A pseudospin-7/2 Bose gas with collision energies 0, 3, 3, 4: bounds for all particle numbers

N bosons share the 8 states of a pseudospin f = 7/2, such as the lowest Landau level of a sphere with 7 vortices. With n_F the number of pairs of total spin F = 1, 3, 5, 7,
H = 3 n₃ + 3 n₅ + 4 n₇.
Bound the ground-state energy E_N for every N, and the energy per pair e = lim 2E_N/N².

Bounds are rounded outwards (lower ones down, upper ones up). Pair fractions are rounded to sum to 1.

The energy per pair is linear in the fractions x_F of pairs with each F, and any condensate bounds it from above. In one Zeeman state the x_F are squared Clebsch–Gordan coefficients, and the energies are about 4 for |7/2⟩, 3.538 for |5/2⟩, 3.441 for |3/2⟩ and 2.836 for |1/2⟩. The lowest has x = (4/21, 2/11, 20/91, 175/429). Among all superpositions of two Zeeman states, the following have the two lowest interior minima. The state √p |7/2⟩ + √(1 − p) |−7/2⟩ has 4 p² + 4 (1 − p)² + (1073/429) p(1 − p), which is 4505/1716 ≤ 2.626 at p = 1/2. The state √p |3/2⟩ + √(1 − p) |−1/2⟩ has (492/143) p² + (8518/3003) (1 − p)² + (4841/1001) p(1 − p), which is at most 2.715 at p = 0.29. A search over all 8 amplitudes finds nothing below the best of these, so e ≤ 2.626, with x ≈ (0.292, 0.186, 0.022, 0.500).

For k = 1, …, 7, the rank-k multipole's square, N + 2 Σ R_k(F) n_F with the 6j symbol R_k(F) = 8{7/2 7/2 F; 7/2 7/2 k}, isn't negative. So G_k = Σ R_k(F) x_F ≥ −1/(N − 1), which tends to 0. Minimizing over the x_F under such conditions bounds e from below. Start from e ≥ 0 at x₁ = 1, and each time impose the violated one that gains most. Bounds come from the unrounded minima.
1. G₁ = (−59 x₁ − 39 x₃ − 3 x₅ + 49 x₇)/63 is −59/63 there. Imposing G₁ ≥ 0 gives e ≥ 2.185, at x₁ = 49/108 and x₇ = 59/108. In its place, G₃ (which was −0.62) would give 1.817, G₆ (which was −0.33) would give 1.178 and G₅ (which was −0.048) would give 0.348.
2. G₆ = (−143 x₁ + 221 x₃ + 53 x₅ + x₇)/429 is −0.150 there. Imposing G₆ ≥ 0 gives e ≥ 2.616, at x₁ ≈ 0.298, x₃ ≈ 0.191 and x₇ ≈ 0.511. In its place, G₃ (which was −0.16) would give 2.614 and G₅ (which was −0.013) would give 2.216.
3. G₅ = (−143 x₁ − 39 x₃ + 1089 x₅ + 49 x₇)/3003 is −0.0083 there. Imposing G₅ ≥ 0 gives e ≥ 2.618, at x₁ ≈ 0.29405, x₃ ≈ 0.18257, x₅ ≈ 0.02262 and x₇ ≈ 0.50076.
4. G₃ = (−143 x₁ + 93 x₃ − 3 x₅ + 49 x₇)/231 is −0.00260 there. Imposing G₃ ≥ 0 gives e ≥ 2.625, at x₁ ≈ 0.292, x₃ ≈ 0.186, x₅ ≈ 0.022 and x₇ ≈ 0.500.
All 7 now hold. As Σ x_F = 1,
3 x₃ + 3 x₅ + 4 x₇ = 4505/1716 + (1041/1001) G₁ + (53/42) G₅ + (401/156) G₃,
so for every N, (4505/1716) N(N − 1) − (2787/572) N ≤ 2E_N ≤ (4505/1716) N(N − 1).

The two sides meet: e = 4505/1716, against a mean of 19/6 over all pair states. So the condensate √(1/2) |7/2⟩ + √(1/2) |−7/2⟩ is a global minimum, and any other also has G₁ = G₃ = G₅ = 0. Unrounded, the best condensate has G₁ = 0, G₂ ≈ 0.47, G₃ = 0, G₄ ≈ 0.071, G₅ = 0, G₆ ≈ 0.0023, G₇ ≈ 0.27.

At finite N, the bounds on E_N are:
N | ≥ (same certificate) | ≥ (linear program at this N) | ≤ (diagonalization) | ≤ (condensate)
6 | 24.7 | 28.1 | 31.0 | 39.4
8 | 54.0 | 58.5 | 61.8 | 73.6
9 | 72.5 | 77.5 | 82.7 | 94.6
12 | 144.0 | 150.5 | 155.7 | 173.3
16 | 276.0 | 284.3 | 291.6 | 315.1